Pairing of 4 active spin-½ fermions in an evenly spaced ladder of 6-fold levels: quasi-spin bounds

The model keeps three levels at ε = 0, 1, 2 (in model units), with room for Ω = 3, 3, 3 time-reversed pairs. All 4 spin-½ fermions are paired (seniority 0). With p_j pairs in level j, and S₊ = Σ S_j₊ creating a pair in any state,
H = 2 p₂ + 4 p₃ − G S₊S₋, G = 0.1.
Bound the lowest energy E in this sector.

Bounds are rounded outwards (lower ones down, upper ones up), and the terms that go into them to the safe side. Gaps come from the printed numbers, unless stated otherwise.

The levels are quasi-spins 3/2, 3/2, 3/2, with S_j₊S_j₋ = p_j(Ω_j − p_j + 1). The Fermi sea p = (2, 0, 0) gives E ≤ 0 − 0.1·(2·2) = −0.4. The total quasi-spin is ≤ 9/2, so its Casimir gives S₊S₋ ≤ 2·8 = 16 and E ≥ 0 − 0.1·16 = −1.6. The state φ that attains 16 fills each level to 2/9, and has energy (2/9)·18 − 1.6 ≤ 2.4000.

Cooper pairs as bosons. Since p_j ≥ S_j₊S_j₋/Ω_j, Cauchy–Schwarz shows that each pair has at least the energy z, for any z < 0 with G Σ Ω_j/(2ε_j − z) ≤ 1. At z = −0.3727 that sum is 0.1·(3/0.3727 + 3/2.3727 + 3/4.3727) < 1, so E ≥ 2·(−0.3727) ≥ −0.7454.

Two-level pieces. Write H as a sum of two pieces, each with one step of the spectrum and a share of G, so that E is at least the sum of their minima. With q pairs above level k, a piece is tridiagonal in q, for two quasi-spins that Perron–Frobenius makes maximal.
k | piece | quasi-spins | q | lowest ≥
1 | 2 q − 0.0999 S₊S₋ | 3/2, 3 | 0 to 2 | −0.55227
2 | 2 q − 0.0001 S₊S₋ | 3, 3/2 | 0 to 2 | −0.00101
Piece 1 has diagonal (−0.3996, 1.1009, 3.001) and off-diagonal −0.0999·(√24, √30). Shifted by 0.55227, its pivots are 0.153, 0.0843, 0.0014 > 0.
Piece 2 has diagonal (−0.001, 1.9991, 3.9996) and off-diagonal −0.0001·(√30, √24). Shifted by 0.00101, its pivots are 1.00×10⁻⁵, 1.97, 4.0 > 0.
Summing both, E ≥ −0.5533.

Barta. No off-diagonal element of H is positive, so E is at least the least local energy Hψ/ψ of any ψ > 0. With the amplitude Π x_j^p_j on each placement of the 2 pairs, Hψ/ψ = Σ 2ε_j p_j − G[2 + (Σ p_j/x_j)(Σ (Ω_j − p_j) x_j)]. For x = 1, 0.1571, 0.08523, the five lowest of the 6 fillings p and the highest are
(0, 0, 2): 8 − 0.1·(2 + 23.46592·3.55653) ≥ −0.5458
(2, 0, 0): 0 − 0.1·(2 + 2·1.72699) ≥ −0.5454
(0, 2, 0): 4 − 0.1·(2 + 12.73075·3.41279) ≥ −0.5448
(0, 1, 1): 6 − 0.1·(2 + 18.09834·3.48466) ≥ −0.5067
(1, 1, 0): 2 − 0.1·(2 + 7.36538·2.56989) ≥ −0.0929
(1, 0, 1): 4 − 0.1·(2 + 12.73296·2.64176) ≥ 0.4362
So E ≥ −0.5458.

Cauchy–Schwarz. With weights w = 0.78628, 0.14103, 0.07269 of sum 1, S₊S₋ ≤ Σ S_j₊S_j₋/w_j, so H ≥ Σ f_j(p_j) with convex f_j:
f₁ = −(0.1/0.78628) p(4 − p), increments −0.3815, −0.1272, 0.1272
f₂ = 2 p − (0.1/0.14103) p(4 − p), increments −0.1272, 1.2909, 2.7091
f₃ = 4 p − (0.1/0.07269) p(4 − p), increments −0.1271, 2.6243, 5.3757
The 2 smallest increments end at −0.1272 (next: −0.1272) and give p = (1, 1, 0), so E ≥ −0.38155 − 0.12721 + 0 ≥ −0.50876.

The projected BCS state (S₁₊ + 0.12 S₂₊ + 0.062 S₃₊)²|0⟩/2! has a squared norm of about 3.17, the t² coefficient of (1 + t)³ (1 + 0.0144 t)³ (1 + 0.003844 t)³. It has ⟨p⟩ ≈ 1.95, 0.0415, 0.0111 and, from unrounded values, Σ 2ε_j⟨p_j⟩ ≤ 0.127448 and ⟨S₊S₋⟩ ≥ 6.347897, so E ≤ 0.127448 − 0.1·6.347897 ≤ −0.50734. Barta's least and greatest local energies Hψ/ψ for a converged ψ > 0 (6 components, 6 ms) give −0.50757 ≤ E ≤ −0.50756, with ⟨p⟩ ≈ 1.95, 0.0406, 0.0110. That upper bound is a gain of 0.10756 on the sea, of which this projected state misses 0.20%.

The column G = 0.1 gives the gap from each lower bound above to −0.50756, as a share of that gain. The other two use their own gains, and retuned, unrounded bounds.
method | G = 0.025 | G = 0.1 | G = 0.4 | time
Casimir | 4994% | 1016% | 138% | <1 ms
bosons | 896% | 221% | 46% | 9 ms
two-level pieces | 36% | 43% | 14% | 9 ms
Barta | 47% | 36% | 6.3% | 10 ms
Cauchy–Schwarz | 0.043% | 1.1% | 30% | 20 ms